Extended Bose–Hubbard model on the square bilayer at fixed chemical potential: moment bootstrap

Each site of the infinite square bilayer (one layer directly above the other) holds any number of bosons, n = b†b. A site has 4 in-plane bonds and 1 interlayer bond.
H = −Σ_in-plane (b_i†b_j + h.c.) − ½ Σ_interlayer (b_i†b_j + h.c.) + (1/3) Σ_in-plane n_i n_j + (1/6) Σ_interlayer n_i n_j + (5/2) Σ n_i(n_i − 1) − (7/2) Σ n_i.
Bound e, the lowest energy per site over all particle numbers.

Bounds and proved ranges are rounded outwards (lower ends down, upper ends up). Gaps come from the rounded bounds.

For a first lower bound, dropping (b_i − b_j)†(b_i − b_j) ≥ 0 and n_i n_j ≥ 0 from every bond leaves (5/2)n(n − 1) − 8n on each site. For n = 0, 1, 2, … this convex function starts 0, −8, −11, −9, −2, so e ≥ −11.

Trial states give the upper bounds −5.998 from a mean-field product with ⟨n⟩ = 1.43 and |⟨b⟩| = 1.14; −6.058 from a product of clusters of 4 sites.

The bootstrap works with the moments of a large periodic lattice's ground state, which stays a ground state when averaged over the space group, complex conjugation and the global phase. Let 1 be a neighbour of site 0 across an in-plane bond and 2 be a neighbour across an interlayer bond, and average over the choices. Then
e = −(7/2)⟨n⟩ + (5/2)⟨b†²b²⟩ − 4⟨b₀†b₁⟩ − ½⟨b₀†b₂⟩ + (2/3)⟨n₀n₁⟩ + (1/12)⟨n₀n₂⟩.
Minimizing this under constraints that the ground state obeys gives a lower bound. For any operators O, the matrix ⟨O†O′⟩ is positive (positivity), and ⟨[H, O]⟩ = 0 (stationarity). As no O can lower the energy, the matrix G(O, O′) = ½⟨O†[H, O′] + O′†[H, O]⟩ is positive too (stability). For example,
G(b, b) = (7/2)⟨n⟩ − 5⟨b†²b²⟩ + 4⟨b₀†b₁⟩ + ½⟨b₀†b₂⟩ − (4/3)⟨n₀n₁⟩ − (1/6)⟨n₀n₂⟩
G(b†, b†) = −7/2 + 8⟨n⟩ + 5⟨b†²b²⟩ − 4⟨b₀†b₁⟩ − ½⟨b₀†b₂⟩ + (4/3)⟨n₀n₁⟩ + (1/6)⟨n₀n₂⟩
G(n, n) = 4⟨b₀†b₁⟩ + ½⟨b₀†b₂⟩
G(b², b²) = 2⟨b†²b²⟩ − 10⟨b†³b³⟩ + 8⟨b₀†²b₀b₁⟩ + ⟨b₀†²b₀b₂⟩ − (8/3)⟨b₀†²b₁†b₀²b₁⟩ − (1/3)⟨b₀†²b₂†b₀²b₂⟩
G(b†b², b†b²) = −(3/2)⟨b†²b²⟩ − (23/2)⟨b†³b³⟩ − 5⟨b†⁴b⁴⟩ + 8⟨b₀†²b₀b₁⟩ + ⟨b₀†²b₀b₂⟩ − (4/3)⟨b₀†²b₁†b₀²b₁⟩ − (1/6)⟨b₀†²b₂†b₀²b₂⟩ + 4⟨b₀†³b₀²b₁⟩ + ½⟨b₀†³b₀²b₂⟩ − (4/3)⟨b₀†³b₁†b₀³b₁⟩ − (1/6)⟨b₀†³b₂†b₀³b₂⟩
G(b†², b†²) = −4 + 58⟨n⟩ + 58⟨b†²b²⟩ + 10⟨b†³b³⟩ − 16⟨b₀†b₁⟩ − 2⟨b₀†b₂⟩ + (32/3)⟨n₀n₁⟩ + (4/3)⟨n₀n₂⟩ − 8⟨b₀†²b₀b₁⟩ − ⟨b₀†²b₀b₂⟩ + (8/3)⟨b₀†²b₁†b₀²b₁⟩ + (1/3)⟨b₀†²b₂†b₀²b₂⟩
G(b, b†b²) = −(3/2)⟨b†²b²⟩ − 5⟨b†³b³⟩ + 4⟨b₀†²b₀b₁⟩ + ½⟨b₀†²b₀b₂⟩ − (4/3)⟨b₀†²b₁†b₀²b₁⟩ − (1/6)⟨b₀†²b₂†b₀²b₂⟩

The first rung is positivity for the operators 1, b₀², b₀³, and b, b† and n on site 0 and its 5 neighbours. Later rungs add stationarity and stability, which grow with the moments in use, and these groups of operators with their adjoints (not counting any that the first rung has):
hops (10 operators): b_i†b_j, n_j on bonds at site 0
far (24 operators): b within two steps
cubics (52 operators): b_i, n_i b_i, n_i b_j, b_i†b_j² on the hops' bonds
pairs (21 operators): b_i², b_i b_j there
quartics (31 operators): b_i†²b_i², b_i†²b_i b_j, n_i n_j there
integers: ⟨O†(n₀ − m)(n₀ − m − 1)O′⟩ is positive, for m = 0…3 and O of degree 2 or less
Each dual certificate is checked in interval arithmetic. Its residual is controlled by a priori bounds ⟨b†ᵏbᵏ⟩ ≤ 2.6, 4.2, 5.7, 8.0, … for k = 1, 2, …, which follow from G(bᵏ, bᵏ) ≥ 0.

Each row keeps the earlier constraints. Where there was a choice, the first column shows the gap that each candidate would leave, and the best was taken. Gaps to −6.058 are relative to the size of the best trial state's hopping energy, which is 5.83.
gap if added | added | moments | largest matrix | e ≥ | gap | seconds (other candidates excluded)
– | first rung | 13 | 7 | −8.481 | 42% | 0.03
– | stationarity and stability | 36 | 7 | −8.481 | 42% | 0.03
hops 9.8%, far 42%, cubics 17%, pairs 42%, quartics 37%, integers 35% | hops | 152 | 17 | −6.627 | 9.8% | 0.1
far 9.7%, cubics 6.8%, pairs 7.8%, quartics 6.4%, integers 9.8% | quartics | 335 | 48 | −6.433 | 6.4% | 0.2
far 6.4%, cubics 5.8%, pairs 6.4%, integers 6.2% | cubics | 999 | 48 | −6.395 | 5.8% | 2
far 4.3%, pairs 5.8%, integers 5.8% | far | 1408 | 48 | −6.309 | 4.3% | 5
pairs 4.3%, integers 4.3% | pairs | 1408 | 48 | −6.309 | 4.3% | 6
– | integers | 1408 | 48 | −6.307 | 4.3% | 7
The last rung has 82 stationarity equations. Its gap is 7.9% without stability, 6.3% without hops, 6.2% without cubics, 5.8% without far, 5.2% without quartics and still 4.3% without any one of integers, pairs or stationarity.

Some optimal moments of the first and last rungs follow. They are uncertified, and quantities at an optimum use their unrounded values. Extremizing a moment on the last rung, with the energy held below the best trial state's, proves a range for it. A dash marks a first-rung moment that isn't in e, or a range that wasn't calculated.
moment | first rung | last rung | proved range
⟨n⟩ | 1.62 | 1.46 | 1.35 to 1.54
⟨b†²b²⟩ | 0.99 | 1.31 | 1.06 to 1.48
⟨b₀†b₁⟩ | 1.62 | 1.34 | 1.17 to 1.40
⟨b₀†b₂⟩ | 1.615 | 1.309 | –
⟨n₀n₁⟩ | 2.609 | 2.000 | –
⟨b†³b³⟩ | – | 0.696 | –
At the last optimum, G(b, b†b²)² ≤ G(b, b) G(b†b², b†b²) reads 1.17² ≤ 1.52 × 3.31. The density is strictly between 1 and 2, which excludes a Mott insulator of integer filling. In all, −6.307 ≤ e ≤ −6.058. Fitted to the last rung's moments, the operator A ≈ b₀ + 0.34n₀b₀ − 0.31 Σ_in-plane b_j − 0.36 Σ_interlayer b_j + 0.049n₀ Σ_in-plane b_j + 0.013n₀ Σ_interlayer b_j + 0.026 Σ_in-plane n_j b_j − 0.15 Σ_interlayer n_j b_j has ⟨A†A⟩ = 0.0014 before rounding, against 1.5 for its first term alone, so its square is a nearly tight constraint.

With stationarity, stability, hops, quartics and cubics added, at other chemical potentials:
coefficient of Σ n | e ≥ | trial state's e | ⟨n⟩
−1 | −3.25 | −2.97 | 0.88 to 1.15
−9/4 | −4.70 | −4.38 | 1.09 to 1.36
−19/4 | −8.35 | −7.98 | 1.49 to 1.76
−6 | −10.54 | −10.15 | 1.70 to 1.95